Second-order perturbation theory made rigorous: a lower bound on the ⁴S° energy of Ni²³⁺

In Ni²³⁺, N = 5 electrons move around a fixed nucleus of charge Z = 28. In atomic units their nonrelativistic Hamiltonian is H = Σ h_i + Σ 1/r_ij, with h = −½∇² − Z/r and the second sum over the 10 pairs. We bound E, the lowest energy with total spin S = 3/2, orbital angular momentum L = 0 and odd parity, in the continuum and not just in a basis set. H conserves those and the z components of S and L, so we fix them all. States and levels of H always mean those of this sector. Working is shown rounded, but the final bounds have been verified in interval arithmetic from the exact integrals. Bounds on E are rounded outwards, and the windows between them come from the printed numbers. Some other working uses unrounded values, so its last digits may not match, and a number printed as zero may only be small.

Shells and pairs
The levels of h are −Z²/2n², which is −392 for the K shell (1s) and −98 for the L shell (2s and 2p). Call everything orthogonal to them external, or X. There h ≥ −Z²/18 = −43.6. The lowest occupation of the shells is K²L³, with a one-electron energy of −(11/8)Z² = −1078. Its only ⁴S° term comes from the configuration 1s² 2p³. Call it Φ. Here are the hydrogenic pair states ψ, with the mean number of pairs that Φ has in each. The last column is the squared norm of the part of ψ/r₁₂ in which both electrons are external.
pair | number | ⟨r₁₂⟩ | ⟨1/r₁₂⟩ | both external
1s² ¹S | 1 | 0.07812 | 17.50 | 150
1s2s ¹S | 0 | 0.2204 | 6.491 | –
1s2s ³S | 0 | 0.2236 | 5.262 | –
1s2p ¹P° | 3/2 | 0.1824 | 7.276 | 14.8
1s2p ³P° | 9/2 | 0.1922 | 6.320 | 3.44
2s² ¹S | 0 | 0.3023 | 4.211 | –
2s2p ¹P° | 0 | 0.2402 | 5.359 | –
2s2p ³P° | 0 | 0.3181 | 3.719 | –
2p² ¹S | 0 | 0.2440 | 6.070 | –
2p² ³P | 3 | 0.2578 | 4.594 | 2.83
2p² ¹D | 0 | 0.2523 | 5.184 | –
The pairs 2s² ¹S and 2p² ¹S have the same symmetry. The element between them is 0.06742 for r₁₂.

The upper bound
Summed over the pairs, the repulsion is 17.50 + (3/2)·7.276 + (9/2)·6.320 + 3·4.594 = 70.6, so the hydrogenic state has the energy −1007.4. With Z − q in place of Z in its orbitals, it has −(11/8)(Z² − q²) + 2.523(Z − q). That is least at q = 0.917, and gives E ≤ −1008.5. Hydrogenic orbitals with the separate charges 27.6 for 1s and 25.7 for 2p give E ≤ −1009.4.

Floors under the other states
Bazley's inequality says that 1/r₁₂ ≥ Π(Π r₁₂ Π)⁻¹Π for any projector Π on pair states. For each pair we may choose Π according to where the other electrons are, since that commutes with everything that acts on the pair. Take Π to project on the KK, KL or LL pair states, whichever makes the number of K electrons 2. The resulting Hamiltonian conserves the occupation of the shells. With two K electrons, each pair within the K and L shells keeps a repulsion of 1/⟨r₁₂⟩. The exception is 2s² ¹S with 2p² ¹S, whose 2 × 2 matrix has to be inverted. That gives them 3.525 and 4.367, with −0.9739 between them. All other pairs keep nothing.

In K²L²X, the K and L electrons must have spin 1. Of such terms, 1s² 2s 2p ³P° keeps the least repulsion, 12.80 + (1/2)·4.538 + (3/2)·4.472 + (1/2)·5.481 + (3/2)·5.203 + 3.144 = 35.5. In the same way, each other occupation that occurs in the sector has a floor under its energy.
occupation | one-electron energy ≥ | lowest term | repulsion kept | floor
K²L²X | −1023.6 | 1s² 2s 2p ³P° | 35.5 | −988.1
K²LX² | −969.1 | 1s² 2s ²S | 21.8 | −947.3
KL⁴ | −784.0 | – | 0 | −784.0
KL³X | −729.6 | – | 0 | −729.6
KL²X² | −675.1 | – | 0 | −675.1
L⁵ | −490.0 | – | 0 | −490.0
L⁴X | −435.6 | – | 0 | −435.6
L³X² | −381.1 | – | 0 | −381.1
Of the remaining occupations that symmetry doesn't rule out, K²X³ has the lowest floor, −901.9.
Φ itself keeps a repulsion of 56.1, for an energy of −1021.9. So far, then, E ≥ −1022.0.

Treating Φ exactly
We needn't give up any repulsion in Φ. Let μ = ⟨Φ|H|Φ⟩ = −1007.4, and let R = (H − μ)Φ be the residual. Divide the states orthogonal to Φ into parts, such that H is at least the operator that equals μ + g_c on part c, and let w_c be the squared norm of R in that part. For a state aΦ + Σ χ_c, completing the square in each χ_c gives
⟨H − μ + x⟩ ≥ x|a|² + Σ [2 Re(a⟨χ_c|R⟩) + (x + g_c)|χ_c|²] ≥ [x − Σ w_c/(x + g_c)]|a|².
So E ≥ μ − x whenever every x + g_c is positive and x ≥ Σ w_c/(x + g_c). This is the Feshbach–Schur, or Löwdin, bound. Each gap g_c is a floor less μ.

Since Φ is an eigenstate of Σ h_i, R is just the part of (Σ 1/r_ij)Φ that is orthogonal to Φ. Its weight in KL²X² is (3/2)·14.8 + (9/2)·3.44 = 37.7. Its weight in K²L²X can be estimated from the spherical mean Y(r) of the potential that an outer electron feels from the others. The external part of Y times its orbital has a squared norm of ⟨Y²⟩ less the part within K and L, which is 640.4 − 564.9 = 75.5 for 2p. That adds up to 226 over the outer electrons, and with exchange and the other moves it is 180. Its whole squared norm is the variance σ² = 480, and the lowest gap is g = 19.3. Temple's inequality would give x = σ²/g = 24.9. Our inequality with a single part needs x(x + 19.3) = 480, or x = 14.3. But not all of R lies at the lowest floor. With one part for each occupation, x = 7.5:
part | weight w | gap g | w/(x + g)
K²L²X | 180 | 19.3 | 6.7
K²LX² | 8.48 | 60.0 | 0.1
KL⁴ | 29.3 | 223.4 | 0.1
KL³X | 67.4 | 277.8 | 0.2
KL²X² | 37.7 | 332.3 | 0.1
L⁵ | 0.378 | 517.4 | 0.0
L⁴X | 6.81 | 571.8 | 0.0
L³X² | 150 | 626.3 | 0.2

Step 1
We can divide a part further by the hydrogenic shell n of its external electrons, counting the continuum as n = ∞. Beyond shell n, each has h ≥ −Z²/2(n + 1)². At each step we try separating the next shell wherever we can, as far as n = 4 for one external electron and n = 3 for two.

The Hamiltonian H′ behind the floors discards D = H − H′ ≥ 0, whose mean in Φ is Δ = 70.6 − 56.1 = 14.6. With P = |Φ⟩⟨Φ|, our bound amounts to dropping (1 − P)D(1 − P). If we drop (1 − τP)D(1 − τP) instead, R is multiplied by τ, and Φ loses (1 − τ)²Δ. Writing s = Σ w_c/(x + g_c), the condition becomes x ≥ (1 − τ)²Δ + τ²s, which at the best τ is x ≥ sΔ/(s + Δ).

Of the six divisions that we try, we list the best two.
try | x falls by
separate n = 3 in K²L²X | 1.6
separate n = 3 in K²LX² | 0.0
use the discarded repulsion | 2.3
So we use the discarded repulsion. Then x = 5.2, with s = 8.2.

Step 2
Of the six divisions that we try, we list the best three.
try | x falls by
separate n = 3 in K²L²X | 0.9
separate n = 3 in K²LX² | 0.0
separate n = 3 in KL³X | 0.0
So we separate n = 3 in K²L²X. Then x = 4.3, with:
part | weight w | gap g | w/(x + g)
K²L²X with n = 3 for X | 57.4 | 19.3 | 2.4
K²L²X with n ≥ 4 for X | 122 | 38.3 | 2.9

Step 3
The floors don't need any repulsion in Φ. So where Π would put a pair's electron back in the L shell to make K²L³, we can instead project on pairs with that electron in shell n = 3. The largest eigenvalue of r₁₂ is under 13.62/Z with a K partner and 16.81/Z with an L partner, so that shell's floor in K²L²X rises by 28(2/13.62 + 2/16.81) = 7.4. But Φ then keeps only its KK repulsion, so Δ grows to 57.8.

Of the six divisions that we try, we list the best three.
try | x falls by
separate n = 4 in K²L²X | 0.2
separate n = 3 in K²LX² | 0.0
separate n = 3 in KL³X | 0.0
let the n = 3 electron of K²L²X feel the repulsion | −0.7
We keep a try only if it lowers x by at least 0.2, before rounding. Here none does, so we stop.

The proof
Take x = 4.4. The lowest gap of any state is 19.3, so every x + g_c is positive, and Σ w_c/(x + g_c) = 57.357/23.673 + 122.15/42.728 + 8.4843/64.428 + 29.301/227.76 + 67.404/282.21 + 37.667/336.65 + 0.37766/521.76 + 6.8085/576.21 + 150.20/630.65 = 6.14. With Δ = 14.57, that makes sΔ/(s + Δ) = 4.32 ≤ x. So E ≥ μ − 4.4, with μ ≥ −1007.4.

Result
−1011.8 ≤ E ≤ −1009.4. The window of 2.4 is 3.4% of the hydrogenic state's repulsion, where Bazley's inequality alone left 12.6. For comparison, we try the hydrogenic states of six other terms, each at its best q. Two come out below our window, and the higher of those is 1s² 2s 2p² ⁴P. It has a repulsion of 2.390Z, so with q = 0.869 its energy is at most −1012.1. That proves that the lowest ⁴S° state lies at least 0.3 above the lowest ⁴P state.